Three-index conditions on a few orbitals: quartet FeB at 3.4 Å, (11e, 10o)

The bond is stretched from 1.69 to 3.4 Å. H is the Coulomb Hamiltonian of 11 electrons in the 10 natural orbitals of a ⁴A₂ CASSCF/def2-SVP solution, with 10 inner orbitals (6 a₁, 2 b₁, 2 b₂) kept full. This finite model is defined by its integrals in double precision, and its lower bounds say nothing about the continuum.

Orbitals (C2v labels; main atomic weights):
1 (b₂): Fe 3dπ
2 (a₁): Fe 4sσ
3 (a₁): B 2sσ
4 (b₁): π; Fe 3d 52%, B 2p 48%
5 (a₂): Fe 3dδ
6 (a₁): Fe 3dσ
7 (a₁): Fe 3dδ
8 (b₁): π*; B 2p 51%, Fe 3d 48%
9 (b₂): B 2pπ
10 (a₁): B 2pσ

The determinant Φ with occupations |2222111000⟩ and unpaired spins up lies at −1286.4488 hartree. E is H's lowest quartet eigenvalue, in millihartree (mEh) from there, and −E will be called the correlation energy. On which orbitals must T1 and T2′ be imposed to mend the DQG lower bound?

Energy bounds are rounded outwards (lower ones down, upper ones up). The gaps and percentages that follow come from the printed numbers.

⟨H⟩ is linear in the one- and two-electron density matrices (the moments), so its minimum under conditions that every state obeys is a lower bound, here certified in interval arithmetic. The minimizing moments are called the optimum. With annihilators a, occupations n = a†a and their total N, ⟨B†B⟩ ≥ 0 for any linear combination B of monomials aa (D), a†a† (Q) or a†a (G). For aaa (T1) or a†aa (T2), the three-electron terms cancel in ⟨B†B + BB†⟩ ≥ 0. T2′ is ⟨B†B + CC†⟩ ≥ 0, where C is of type a†aa and B adds single annihilators to it. The moments are averaged over the quartet (Ψ's below, too), and obey the sum rules ⟨S²⟩ = 15/4 and ⟨X(N − 11)⟩ = 0 for X = 1 or a†a.

Full CI (5,008 ⁴A₂ functions) gives a state Ψ with the leading weights |2221111100⟩ 0.352, |2222111000⟩ 0.310, |2220111200⟩ 0.280, |2201111120⟩ 0.011, |2201111102⟩ 0.010, |2202111020⟩ 0.0096 and occupations 2.000, 1.998, 1.888, 1.032, 1.000, 1.000, 1.000, 0.968, 0.058, 0.055. With such a weight, Φ may lie well above the Hartree–Fock determinant, which would make relative gaps look smaller. Another quartet lies only about 7.9 mEh higher, so an optimum may resemble a mixture of states more than Ψ. Ψ proves E ≤ −337.87 and is numerically exact, so a lower bound's gap to that is its own slack. DQG gives E ≥ −379.8 in 1.1 s, a gap of 41.93 mEh, or 12% of the correlation energy.

Restricted to k orbitals, T1 and T2′ are matrices with one row for each operator, or k(2k² − k + 1) spin-adapted rows. The DQG optimum, with (uncertified) occupations 1.239, 1.978, 1.801, 1.122, 1.191, 1.203, 1.191, 0.936, 0.218, 0.121, violates them by over 10⁻⁵ on 12 of the 45 pairs, 65 of the 120 triples and 165 of the 210 quadruples of orbitals. An eigenvalue is the least value of a condition's mean square over B with coefficients of norm 1. Each line below adds the conditions on one of the most violated sets to DQG, or on all sets of a size at once, as separate matrices.
orbitals | rows | lowest eigenvalue | E ≥ | DQG gap closed
{1,3} | 14 | −0.048 | −379.8 | 0%
{1,9} | 14 | −0.020 | −379.8 | 0%
{3,4,8} | 48 | −0.065 | −377.8 | 4.8%
{1,3,9} | 48 | −0.048 | −379.5 | 0.7%
{1,3,7} | 48 | −0.048 | −379.8 | 0%
{3,4,6,8} | 116 | −0.070 | −377.7 | 5.0%
{3,4,7,8} | 116 | −0.066 | −377.8 | 4.8%
{1,3,4,8} | 116 | −0.066 | −377.7 | 5.0%
{3,4,8,9} | 116 | −0.066 | −374.3 | 13%
all pairs | 630 | – | −379.2 | 1.4%
all triples | 5760 | – | −372.5 | 17%

Now grow the best of those quadruples, 3 [B 2sσ], 4 [π], 8 [π*] and 9 [B 2pπ], by adding each time the orbital that exposes the lowest eigenvalue. The DQG optimum violates T1 on the set. Take B₁ = a₉↑a₄↓a₃↑, B₂ = a₉↑a₈↓a₃↑ and B₃ = a₉↑a₈↑a₃↓ (braces are anticommutators).
rounded mean of | Ψ | DQG
{B₁†, B₁} = n₃↑n₄↓n₉↑ + (1−n₃↑)(1−n₄↓)(1−n₉↑) = 1 − n₃↑ − n₄↓ − n₉↑ + n₃↑n₄↓ + n₃↑n₉↑ + n₄↓n₉↑ | 0.013 | 0.045
{B₂†, B₂} = n₃↑n₈↓n₉↑ + (1−n₃↑)(1−n₈↓)(1−n₉↑) | 0.014 | 0.039
{B₃†, B₃} = n₃↓n₈↑n₉↑ + (1−n₃↓)(1−n₈↑)(1−n₉↑) | 0.014 | 0.025
{B₁†, B₂} = [n₃↑n₉↑ − (1−n₃↑)(1−n₉↑)]a†₄↓a₈↓ = −(1 − n₃↑ − n₉↑)a†₄↓a₈↓ | 0.000 | 0.042
{B₁†, B₃} = [n₉↑ + (1−n₉↑)]a†₃↑a†₄↓a₈↑a₃↓ = a†₃↑a†₄↓a₈↑a₃↓ | 0.000 | −0.026
{B₂†, B₃} = [n₉↑ + (1−n₉↑)]a†₃↑a†₈↓a₈↑a₃↓ = a†₃↑a†₈↓a₈↑a₃↓ | 0.000 | 0.004
For B = B₁ − B₂ + B₃, the last column gives ⟨B†B + BB†⟩ = 0.045 + 0.039 + 0.025 − 2×0.042 − 2×0.026 − 2×0.004 = −0.035, against 0.041 in Ψ.
The DQG optimum violates T2′ on the set. Take B₁ = a†₃↓a₈↓a₃↑ and B₂ = a†₃↓a₄↓a₃↑.
rounded mean of | Ψ | DQG
{B₁†, B₁} = n₃↑(1−n₃↓)n₈↓ + (1−n₃↑)n₃↓(1−n₈↓) = n₃↓ − n₃↑n₃↓ + n₃↑n₈↓ − n₃↓n₈↓ | 0.000 | −0.001
{B₂†, B₂} = n₃↑(1−n₃↓)n₄↓ + (1−n₃↑)n₃↓(1−n₄↓) | 0.000 | −0.002
{B₁†, B₂} = [n₃↑(1−n₃↓) − (1−n₃↑)n₃↓]a†₈↓a₄↓ = (n₃↑ − n₃↓)a†₈↓a₄↓ | 0.000 | 0.026
The last column's −0.002 for B₂ is already impossible, and the cross term makes it worse. For B = B₁ − B₂, ⟨B†B + BB†⟩ = −0.001 − 0.002 − 2×0.026 = −0.055, against 0.000 in Ψ. With 116 rows on {3,4,8,9} (1.2 s), E ≥ −374.3: 13% of the DQG gap is closed.

Adding orbital 1, 2, 5, 6, 7 or 10 would expose an eigenvalue of −0.025, −0.0056, −0.0037, −0.031, −0.0047 or −0.031, so 10 [B 2pσ] is next. The previous optimum violates T1 on the enlarged set. Take B₁ = a₉↓a₉↑a₃↑ and B₂ = a₁₀↓a₁₀↑a₃↑.
rounded mean of | Ψ | optimum
{B₁†, B₁} = n₃↑n₉↑n₉↓ + (1−n₃↑)(1−n₉↑)(1−n₉↓) = 1 − n₃↑ − n₉↑ − n₉↓ + n₃↑n₉↑ + n₃↑n₉↓ + n₉↑n₉↓ | 0.027 | 0.026
{B₂†, B₂} = n₃↑n₁₀↑n₁₀↓ + (1−n₃↑)(1−n₁₀↑)(1−n₁₀↓) | 0.029 | 0.007
{B₁†, B₂} = [n₃↑ + (1−n₃↑)]a†₉↑a†₉↓a₁₀↓a₁₀↑ = a†₉↑a†₉↓a₁₀↓a₁₀↑ | 0.028 | 0.030
For B = B₁ − B₂, the last column gives ⟨B†B + BB†⟩ = 0.026 + 0.007 − 2×0.030 = −0.027, against 0.000 in Ψ.
The previous optimum violates T2′ on the enlarged set. For B = a†₃↓a₁₀↓a₃↑, {B†, B} = n₃↑(1−n₃↓)n₁₀↓ + (1−n₃↑)n₃↓(1−n₁₀↓) = n₃↓ − n₃↑n₃↓ + n₃↑n₁₀↓ − n₃↓n₁₀↓ has the rounded mean 0.000 in Ψ, but −0.011 in that optimum. With 230 rows on {3,4,8,9,10} (1.2 s), E ≥ −372.8: 17% of the DQG gap is closed.

Adding orbital 1, 2, 5, 6 or 7 would expose an eigenvalue of −0.024, −0.012, −0.012, −0.059 or −0.0085, so 6 [Fe 3dσ] is next. The previous optimum violates T1 on the enlarged set. For B = a₁₀↑a₆↑a₃↑, {B†, B} = n₃↑n₆↑n₁₀↑ + (1−n₃↑)(1−n₆↑)(1−n₁₀↑) = 1 − n₃↑ − n₆↑ − n₁₀↑ + n₃↑n₆↑ + n₃↑n₁₀↑ + n₆↑n₁₀↑ has the mean 0.015 in Ψ, but −0.009 in that optimum.
The previous optimum violates T2′ on the enlarged set. For B = a†₁₀↓a₁₀↑a₆↑, {B†, B} = n₆↑n₁₀↑(1−n₁₀↓) + (1−n₆↑)(1−n₁₀↑)n₁₀↓ = n₁₀↓ + n₆↑n₁₀↑ − n₆↑n₁₀↓ − n₁₀↑n₁₀↓ has the mean 0.001 in Ψ, but −0.011 in that optimum. With 402 rows on {3,4,6,8,9,10} (1.5 s), E ≥ −371.8: 19% of the DQG gap is closed.

Adding orbital 1, 2, 5 or 7 would expose an eigenvalue of −0.024, −0.013, −0.036 or −0.034, so 5 [Fe 3dδ] is next. With 644 rows on {3,4,5,6,8,9,10} (2.2 s), E ≥ −371.8: 19% of the DQG gap is closed.

Adding orbital 1, 2 or 7 would expose an eigenvalue of −0.038, −0.014 or −0.056, so 7 [Fe 3dδ] is next. With 968 rows on {3,4,5,6,7,8,9,10} (4.5 s), E ≥ −370.0: 23% of the DQG gap is closed.

Adding orbital 1 or 2 would expose an eigenvalue of −0.11 or −0.015, so 1 [Fe 3dπ] is next. With 1,386 rows on {1,3,4,5,6,7,8,9,10} (9.4 s), E ≥ −356.14: 56% of the DQG gap is closed.

Orbital 2 [Fe 4sσ] comes last. With 1,910 rows on {1,2,3,4,5,6,7,8,9,10} (19 s), E ≥ −353.55: 63% of the DQG gap is closed, and 15.68 mEh (4.6% of the correlation energy) is left.

So 9 of the 10 orbitals, with 73% of the rows, bring 90% of what all 10 gain.